Weighted Anderson clusters for the spin-(2, ½) Heisenberg ladder with staggered dimerization

Each cell n ∈ ℤ has spins aₙ and bₙ of lengths 2 and ½ (ħ = 1), and

H = Σₙ [bₙ·aₙ₊₁ + 1.5 aₙ·bₙ₊₁ + 0.5 aₙ·bₙ].

Bound the ground-state energy per cell, e, by sharing each coupling among its copies in a finite cluster, equally and then optimally.

Gaps and percentage ranges come from the printed, rounded bounds, and the ranges are rounded outwards (lower ends down, upper ends up).

If the translates of K add up to H, then e is at least K's lowest level. All bounds are verified and rounded outwards. On the consecutive sites a₁, b₁, a₂, b₂ (written a₁…b₂), equal shares give

K = b₁·a₂ + (3/2) a₁·b₂ + (1/4) (a₁·b₁ + a₂·b₂).

For total spin 3, with a₁ + b₁ and a₁ + b₁ + a₂ of lengths (3/2, 5/2), (5/2, 5/2), (3/2, 7/2) or (5/2, 7/2), the matrix is [[53/70, 33/35, −31√6/70, −9√6/35], [33/35, 26/35, 3√6/70, −57√6/140], [−31√6/70, 3√6/70, −849/280, 51/35], [−9√6/35, −57√6/140, 51/35, −411/280]]. The lowest sectors of K begin at −(3 + √105)/4 ≈ −3.312 for total spin 0 (2 multiplets), −3.465 for 1 (4), −3.738 for 2 (4) and −4.0921 for 3 (4). The lowest is a root of 128λ⁴ + 384λ³ − 938λ² − 1491λ + 27. So e ≥ −4.093.

On a₁…a₃, equal shares give

K = (1/2) (b₁·a₂ + b₂·a₃) + (3/2) a₁·b₂ + (1/4) (a₁·b₁ + a₂·b₂).

The lowest sectors of K begin at −3.192 for total spin 2 (17 multiplets), −3.387 for 3 (16), −3.584 for 4 (12) and −3.782 for 5 (8). So e ≥ −3.782.

The lowest multiplet has ⟨b₁·a₂⟩ = −1.40 and ⟨b₂·a₃⟩ = −0.95; ⟨a₁·b₁⟩ = −1.02 and ⟨a₂·b₂⟩ = −0.86. To first order, moving part of a positive coupling to a copy with a higher mean raises the level. Optimizing and rounding gives

K = b₂·a₃ + 1.5 a₁·b₂ + 0.5 a₂·b₂.

For total spin 6, with a₁ + b₁, a₁ + b₁ + a₂ and a₁ + b₁ + a₂ + b₂ of lengths (3/2, 7/2, 4), (5/2, 7/2, 4), (5/2, 9/2, 4) or (5/2, 9/2, 5), the matrix is [[57/20, −1/5, −√2/2, 0], [−1/5, 467/180, −7√2/18, 0], [−√2/2, −7√2/18, −146/45, 3√14/10], [0, 0, 3√14/10, 23/10]]. The lowest sectors of K begin at −3.054 for total spin 3, −3.309 for 4, −3.58901 for 5 and −3.58901 for 6. The lowest is a root of 32λ³ − 48λ² − 378λ + 741. So e ≥ −3.590. These shares leave b₁ out altogether. This cluster's −3.589 in the table below uses the shares before rounding.

Matrix-product states of bond dimension χ give e ≤ −3.286 (χ = 2), −3.547 (χ = 4), −3.548 (χ = 8) and −3.549 (χ = 16 to 48). For 7 of the 10 clusters tried, picked by their results, the table has the lower bound with equal shares, that level's total spin, and the bound with optimized shares. A gap is the distance to −3.549 as a fraction of |e| ≈ 3.549.

cluster | spins | states | equal shares | total spin | gap | optimized | gap | time
a₁…b₂ | 4 | 100 | −4.093 | 3 | 15% | −4.090 | 15% | 0.01 s
a₁…a₃ | 5 | 500 | −3.782 | 5 | 6.6% | −3.589 | 1.1% | 0.05 s
a₁…b₃ | 6 | 1000 | −3.806 | 9/2 | 7.2% | −3.584 | 0.99% | 0.1 s
a₁…a₄ | 7 | 5000 | −3.682 | 13/2 | 3.7% | −3.581 | 0.90% | 0.3 s
a₁…b₄ | 8 | 10000 | −3.710 | 6 | 4.5% | −3.576 | 0.76% | 0.8 s
b₁…a₅ | 8 | 10000 | −3.750 | 6 | 5.7% | −3.581 | 0.90% | 0.7 s
b₁…b₅ | 9 | 20000 | −3.766 | 11/2 | 6.1% | −3.576 | 0.76% | 3 s

So −3.576 ≤ e ≤ −3.549. The lower bound comes from the row a₁…b₄, by a separate certificate that is not printed. Optimized, a₁…a₃ already beats the −3.682 of seven spins with equal shares. On a₁…b₃ optimizing gains 0.222. With the rest kept equal, reweighting bₙ·aₙ₊₁ alone recovers 23% of the unrounded gain; aₙ·bₙ₊₁ alone, 12%; aₙ·bₙ alone, 0.9% (separate gains need not add up).

On b₁…b₅, the rounded shares below, listed from left to right, prove e ≥ −3.577. This cluster's −3.576 in the table above uses the shares before rounding. At the optimum, some state of the lowest level gives all copies of a term one mean. The means are uncertified.

term | copies' means at equal shares | new shares | common mean at the optimum | trial state
bₙ·aₙ₊₁ | −1.48, −1.36, −1.00, −1.05 | 0, 0.02, 0.77, 0.21 | −1.137 | −1.115
aₙ·bₙ₊₁ | −1.36, −1.35, −1.46 | 1.1, 0.34, 0.06 | −1.305 | −1.302
aₙ·bₙ | −1.02, −0.88, −0.89, −0.89 | −0.01, 0.4, 0.1, 0.01 | −0.963 | −0.963

The classical energy is −3, so fluctuations deepen it by 18.3 to 19.2%. Linear spin-wave theory gives −3.5320, above [−3.576, −3.549].

With coupling J on aₙ·bₙ, the cluster a₁…a₃ has these rounded best shares. The upper bounds use χ ≤ 16.

J | equal-share bound | shares of bₙ·aₙ₊₁ | aₙ·bₙ | e ≥ | e ≤
0.25 | −3.564 | 0, 1 | 0, 0.25 | −3.359 | −3.320
0.75 | −4.029 | 0, 1 | 0, 0.75 | −3.841 | −3.800
1 | −4.297 | 0, 1 | 0, 1 | −4.110 | −4.069
1.5 | −4.873 | 0, 1 | 0, 1.5 | −4.689 | −4.648